Counting the bound states of a Morse-like well

(a) A particle on the line has H = −d²/dx² + V with V = (1/4)e^(−3x) − 4e^(−x) (ħ²/2m = 1). How many levels E₀ < E₁ < … lie below the continuum? Also enclose the highest of them.
(b) As in (a), with V = 2e^(−3x) − 4e^(−x).
(c) As in (a), with V = 4e^(−3x) − 4e^(−x).

Bounds are rounded outwards (lower ones down, upper ones up). Gaps and percentages come from the rounded numbers as printed.

(a) Put y = e^(−x) > 0, so that y′ = −y and V = y³/4 − 4y. The continuum starts at 0, which is also the min–max value of any level that doesn't exist.

The Morse potential V₀ = y² − 5y has levels eₙ = −(2 − n)² for n < 2, and a continuum from 0. Since
  V − V₀ = y³/4 − y² + y = (1/4)y(y − 2)² ≥ 0
min–max gives E₂ ≥ 0. So there are at most two levels.

Take φ = y e^(−4y/3) and the orthogonal χ = (y − 3/4)φ. Matrix elements are taken as (g, Hh) = ∫(g′h′ + Vgh). Averaging over the normalized φ², ⟨yⁿ⁺¹⟩/⟨yⁿ⟩ = 3(n + 2)/8, so ⟨y⟩ = 3/4, ⟨y²⟩ = 27/32, ⟨y³⟩ = 81/64, ⟨y⁴⟩ = 1215/512 and ⟨y⁵⟩ = 10935/2048. Then
  (φ, Hφ) = ⟨y³/4 + 16y²/9 − 20y/3 + 1⟩ = 81/256 + 3/2 − 5 + 1 = −559/256
  (φ, Hχ) = ⟨y⁴/4 + 229y³/144 − 28y²/3 + 7y − 3/4⟩ = 1215/2048 + 2061/1024 − 63/8 + 21/4 − 3/4 = −1575/2048
  (χ, Hχ) = ⟨y⁵/4 + 101y⁴/72 − 759y³/64 + 17y² − 27y/4 + 9/16⟩ = 10935/8192 + 13635/4096 − 61479/4096 + 459/32 − 81/16 + 9/16 = −4113/8192
  ‖χ‖² = ⟨y² − 3y/2 + 9/16⟩ = 27/32 − 9/8 + 9/16 = 9/32
The Ritz values solve (E + 559/256)(E + 457/256) = 275625/131072, so E₀ ≤ −127/64 − √((51/256)² + 275625/131072) < −3.448 and E₁ ≤ −127/64 + √((51/256)² + 275625/131072) < −0.520. That is below 0, so the count is exactly two.

With the same comparison to V₀ = y² − 5y, min–max gives E₁ ≥ −1.

So −1.000 ≤ E₁ ≤ −0.520, a gap of 86% of its binding energy. Numerically (uncertified) E₁ ≈ −0.5571. On the same scale the lower bound misses it by 80%, and the upper by 6.7%.

(b) Put y = e^(−x) > 0, so that y′ = −y and V = 2y³ − 4y.

The Morse potential V₀ = 4y² − 6y has levels eₙ = −(1 − n)² for n < 1, and a continuum from 0. Since
  V − V₀ = 2y³ − 4y² + 2y = 2y(y − 1)² ≥ 0
min–max gives E₁ ≥ 0. So there is at most one level.

Take ψ = φ = y^(7/6) e^(−7y/3), so that ψ′/φ = 7y/3 − 7/6. Averaging over the normalized φ², ⟨yⁿ⁺¹⟩/⟨yⁿ⟩ = (3n + 7)/14, so ⟨y⟩ = 1/2, ⟨y²⟩ = 5/14 and ⟨y³⟩ = 65/196. Then
  kinetic = ⟨49y²/9 − 49y/9 + 49/36⟩ = 35/18 − 49/18 + 49/36 = 7/12
  potential = ⟨2y³ − 4y⟩ = 65/98 − 2 = −131/98
and E₀ ≤ 7/12 − 131/98 = −443/588 < −0.753. That is below 0, so the count is exactly one.

For real W(x), integrating ‖ψ′ + Wψ‖² by parts gives H = A†A + U, with A = d/dx + W and U = V + W′ − W². As A†A ≥ 0, E₀ ≥ inf U, and a number lies under U if the difference can be written with no negative term. With W = by + a, U = 2y³ − b²y² − (2ab + b + 4)y − a², and inf U is largest near a = 0.976 and b = −1.81. For W = 19/20 − 9y/5,
  W′ = 9y/5 and W² = 81y²/25 − 171y/50 + 361/400
  U = 2y³ − 81y²/25 + 61y/50 − 361/400
  U + 49/50 = 2y³ − 81y²/25 + 61y/50 + 31/400 = 2y(y − 5/6)² + (7/75)(y − 19/21)² + 83/75600 ≥ 0
so E₀ ≥ −49/50 = −0.98.

So −0.980 ≤ E₀ ≤ −0.753, a gap of 30% of its binding energy. Numerically (uncertified) E₀ ≈ −0.7642. On the same scale the lower bound misses it by 28%, and the upper by 1.5%.

(c) Put y = e^(−x) > 0, so that y′ = −y and V = 4y³ − 4y.

The Morse potential V₀ = 4y² − 6y has levels eₙ = −(1 − n)² for n < 1, and a continuum from 0. Since
  V − V₀ = 4y³ − 4y² + 2y = 4y(y − 1/2)² + y ≥ 0
min–max gives E₁ ≥ 0. So there is at most one level.

Take ψ = φ = y^(3/4) e^(−5y/2), so that ψ′/φ = 5y/2 − 3/4. Averaging over the normalized φ², ⟨yⁿ⁺¹⟩/⟨yⁿ⟩ = (2n + 3)/10, so ⟨y⟩ = 3/10, ⟨y²⟩ = 3/20 and ⟨y³⟩ = 21/200. Then
  kinetic = ⟨25y²/4 − 15y/4 + 9/16⟩ = 15/16 − 9/8 + 9/16 = 3/8
  potential = ⟨4y³ − 4y⟩ = 21/50 − 6/5 = −39/50
and E₀ ≤ 3/8 − 39/50 = −81/200 = −0.405. That is below 0, so the count is exactly one.

With W = by + a, U = 4y³ − b²y² − (2ab + b + 4)y − a², and inf U is largest near a = 0.741 and b = −2.15. For W = 3/4 − 9y/4,
  W′ = 9y/4 and W² = 81y²/16 − 27y/8 + 9/16
  U = 4y³ − 81y²/16 + 13y/8 − 9/16
  U + 9/16 = 4y³ − 81y²/16 + 13y/8 = 4y(y − 81/128)² + 95y/4096 ≥ 0
so E₀ ≥ −9/16 > −0.563.

So −0.563 ≤ E₀ ≤ −0.405, a gap of 38% of its binding energy. Numerically (uncertified) E₀ ≈ −0.4113. On the same scale the lower bound misses it by 37%, and the upper by 1.5%.